The saturation field of the Hubbard model on the chain

Spin-½ electrons move on an infinite one-dimensional lattice. The bonds are j–(j+1). Each site has two bonds.

  H = −Σ_bonds t T_ij + Σ_sites (U/2) q_i²,

with T_ij = Σ_σ (c†_iσ c_jσ + h.c.) and q_i = n_i − 1. Here t = 1 and U = 2. There is n = 1 electron per site. A field adds −ω times the total Sᶻ. What is the least ω = ω_c at which the state with all spins up is a ground state?

Bounds are rounded outwards (lower ones down, upper ones up), and Lanczos's values of Δ up; a tiny safety margin can shift even round values. Percentages come from the printed bounds.

A lower bound on ω_c. The polarized state cannot hop, and is an eigenstate of H with energy 0 per site. If one flipped spin changes H by Δ, a dilute gas of them wins for ω < −Δ. Apply S⁻_i, summed over the cells R with phase exp(ikR) at k = π. Lanczos's recursion from this state has the diagonal elements 0, 2, 2, 2, 2 and squared couplings 8, 4, 4, 4. Two vectors give Δ = 1 − √(1 + 8) ≤ −2.0000, and further ones −2.3401, −2.4286 and −2.4566.
A larger basis has every configuration, up to translation, that H reaches in a few steps from a flip within one site. With 25 of them, the lowest Δ is about 0.000 at k = 0, −0.252 at π/6, −0.828 at π/3, −1.464 at π/2, −2.000 at 2π/3, −2.351 at 5π/6 and −2.472 at π. At k = π the proved bounds are:
steps | configurations | ω_c is at least
1 | 3 | 2.0000
2 | 5 | 2.3401
3 | 7 | 2.4286
4 | 9 | 2.4566
6 | 13 | 2.4699
9 | 19 | 2.4720
12 | 25 | 2.4721
The flip can also fall apart. A hole at k = π changes H by at most −1.0000, and a distant down electron at k = 0 by at most −1.0000, so ω_c ≥ 2, which is no better.

An upper bound. Spread the terms of one cell of H − ωSᶻ over equivalent places in a cluster operator h. The whole is then a positive sum of symmetric copies of h, so if all spins up is lowest in each, it is an exact ground state. The table has the least ω for which this was proved, with each type of term's total shared equally and with the shares optimized.
row | sites | bonds | equal weights | optimized | excess over 2.4721 | seconds
(a) | 0 1 | 1 | 3.124 | 3.124 | 26% | <0.1
(b) | 0 1 2 | 2 | 3.154 | 2.829 | 14% | <0.1
(c) | 0 1 2 3 | 3 | 3.101 | 2.686 | 8.7% | <0.1
(d) | 0 1 2 3 4 | 4 | 3.036 | 2.606 | 5.4% | 0.2
(e) | 0 1 2 3 4 5 | 5 | 2.975 | 2.558 | 3.5% | 0.7
(f) | 0 1 2 3 4 5 6 | 6 | 2.923 | 2.528 | 2.3% | 2

Row (a), with sites numbered from 1 as listed, has bonds 12. At ω = 3.13, take
  h = −T_12 + (q_1² + q_2²)/2 − 3.13(Sᶻ_1 + Sᶻ_2)/2.
All spins up has −1.565. With Sᶻ lower by ½, 1, 3/2, … the lowest levels exceed that by about 0.28, 0.003, 1.85, 3.13. So ω_c ≤ 3.13. The table's 3.124 has a separate certificate, not shown, with less rounded coefficients.

Row (b) has bonds 12 23. At ω = 2.83, take
  h = −(T_12 + T_23)/2 + 0.293(q_1² + q_3²)/2 + 0.707 q_2² − 1.415(Sᶻ_1 + Sᶻ_3)/2 − 1.415 Sᶻ_2.
All spins up has −1.415. The levels exceed that by about 0.12, 0.0005, 0.41, 0.66, 2.01, 2.83. So ω_c ≤ 2.83. The table's 2.829 has a separate certificate.

Row (d) has bonds 12 23 34 45. At ω = 2.61, take
  h = −0.278(T_12 + T_45)/2 − 0.722(T_23 + T_34)/2 + 0.025(q_1² + q_5²)/2 + 0.543(q_2² + q_4²)/2 + 0.432 q_3² − 0.366(Sᶻ_1 + Sᶻ_5)/2 − 1.305(Sᶻ_2 + Sᶻ_4)/2 − 0.939 Sᶻ_3.
All spins up has −1.305. The levels exceed that by about 0.03, 0.0008, 0.06, 0.10, 0.26, 0.38, 0.83, 1.09, 2.03, 2.61. So ω_c ≤ 2.61. The table's 2.606 has a separate certificate.

Row (e) has bonds 12 23 34 45 56. At ω = 2.56, take
  h = −0.17(T_12 + T_56)/2 − 0.499(T_23 + T_45)/2 − 0.331 T_34 + 0.002(q_1² + q_6²)/2 + 0.332(q_2² + q_5²)/2 + 0.666(q_3² + q_4²)/2 − 0.221(Sᶻ_1 + Sᶻ_6)/2 − 0.859(Sᶻ_2 + Sᶻ_5)/2 − 1.48(Sᶻ_3 + Sᶻ_4)/2.
All spins up has −1.28. The levels exceed that by about 0.02, 0.0004, 0.03, 0.05, 0.12, 0.19, 0.40, 0.53, 0.97, 1.25, 2.05, 2.56. So ω_c ≤ 2.56. The table's 2.558 has a separate certificate.

Row (f) is best, and equal weights reach only 2.923. Result: 2.4721 ≤ ω_c ≤ 2.528. So no larger complex can lie more than 0.0559 per flip below the best of the trial states. The upper bound comes from row (f), by a separate certificate that is not shown.